Rydberg blockade on a 14-site fragment of the face-centred cubic lattice, at detuning Δ = 2

Among 14 atoms, the blockaded pairs are 1–2, 1–3, 2–3, 3–4, 4–6, 4–7, 4–8, 4–9, 4–11, 5–7, 5–9, 6–8, 6–10, 6–11, 7–9, 7–11, 8–10, 8–11, 9–11, 11–12, 12–13, 12–14, 13–14. No such pair may be doubly excited. In units of half the Rabi frequency, H = −Σ σˣᵢ − Δk on the allowed configurations, where k counts excited atoms and Δ = 2. Bound the lowest energy E₀.

Bounds, including those on Hψ/ψ, ⟨k⟩ and the cliques' levels, are rounded outwards (lower ones down, upper ones up). Widths come from the printed bounds.

Keeping the blockade only inside the cliques {1,2,3}, {4,7,9,11}, {5}, {6,8,10}, {12,13,14} enlarges the space, which can only lower the energy. Each clique is then a superatom whose drive grows as √size, with lowest level −(2 + √(4 + 4×4))/2 > −3.237, −(2 + √(4 + 4×3))/2 = −3 and −(2 + √(4 + 4×1))/2 > −2.415, so E₀ ≥ −3.237 − 3×3 − 2.415 = −14.652.

Off-diagonal elements are ≤ 0, so E₀ ≥ min Hψ/ψ for any ψ > 0 (Barta). The N(k) configurations with k excitations leave at most F(k) atoms free to be excited. Take ψ = 1.06ᵏ. Then Hψ/ψ (last column) is lowest for an excited set that leaves the most free:
k | N | such a set | its free atoms | F | −k/1.06 − 2k − 1.06F ≥
0 | 1 | {} | {1…14} | 14 | −14.84
1 | 14 | {1} | {4…14} | 11 | −14.61
2 | 68 | {1,5} | {4,6,8,10…14} | 8 | −14.37
3 | 142 | {1,5,10} | {4,11,12,13,14} | 5 | −14.14
4 | 115 | {1,4,5,10} | {12,13,14} | 3 | −14.96
5 | 12 | {1,4,5,10,12} | {} | 0 | −14.72
So this ψ gives E₀ ≥ −14.96. From above, ψ = 1.1ᵏ weights the rows by N×1.21ᵏ ≈ 1, 16.9, 99.6, 252, 247, 31.1. The unrounded weights give ⟨k⟩ ≥ 3.266, so E₀ ≤ −(2 + 2/1.1)⟨k⟩ ≤ −12.47.

Now let ψ be any function of k. Barta gives E₀ ≥ −14.64 if every ratio r(k) = ψ(k+1)/ψ(k) has F(k)r(k) ≤ 14.64 − 2k − k/r(k−1). Rounding each down:
  r(0) = 14.64/14 → 1.045
  r(1) = (14.64 − 2 − 1/1.045)/11 → 1.062
  r(2) = (14.64 − 4 − 2/1.062)/8 → 1.094
  r(3) = (14.64 − 6 − 3/1.094)/5 → 1.179
  r(4) = (14.64 − 8 − 4/1.179)/3 → 1.082
and finally 14.64 − 10 − 5/1.082 ≈ 0.019 ≥ 0. This is a tridiagonal eigenproblem with squared off-diagonals (k+1)F(k) = 14, 22, 24, 20, 15. Rayleigh's upper bound replaces F(k) by its mean (k+1)N(k+1)/N(k), giving 14, 2²×68/14 ≈ 19.4, 3²×142/68 ≈ 18.8, 4²×115/142 ≈ 13.0, 5²×12/115 ≈ 2.61.

Or each excited atom brings its own factor:
atoms | neighbours | factor | true occupation ≈
1, 2, 13, 14 | 1: {2,3} | 1 | 0.34
5, 10 | 5: {7,9} | 1.74 | 0.82
3, 12 | 3: {1,2,4} | 1 | 0.09
6, 7, 8, 9 | 6: {4,8,10,11} | 0.5 | 0.01
4, 11 | 4: {3,6,7,8,9,11} | 1.23 | 0.37
Of the 352 configurations, none is worse than the first of these three:
  {6,7} excited, {1,2,3,12,13,14} free: −4 − 2/0.5 − 6×1 ≥ −14.000
  {3,6,7} excited, {12,13,14} free: −6 − 1/1 − 2/0.5 − 3×1 ≥ −14.000
  {3,6,7,12} excited, none free: −8 − 2/1 − 2/0.5 ≥ −14.000
So E₀ ≥ −14.000, against −14.96 with one factor.

Barta's and Rayleigh's bounds, each optimized separately, with parameters counted after symmetry and widths relative to the 3.3133 that driving provably gains below −10:
  ψ(k), from the two tridiagonal eigenvalues (5 parameters): [−14.6332, −12.5564], 63%
  a factor per excited atom (5 parameters): [−13.9617, −13.2807], 21%
  × a function of k (9 parameters): [−13.9144, −13.2840], 19%
  × a factor per free atom (12 parameters): [−13.4312, −13.3102], 3.7%
  × second-neighbour pair factors (15 parameters): [−13.4194, −13.3108], 3.3%
  eigenvector (all 352 configurations): [−13.3134, −13.3133]

Eigenvectors also give E₀ ≥ −12.3534 at Δ = 1.75 and −14.3137 at 2.25. By concavity in Δ, the ground state's ⟨k⟩ lies between 4(13.3133 − 12.3534) = 3.8396 and 4(14.3137 − 13.3133) = 4.0016.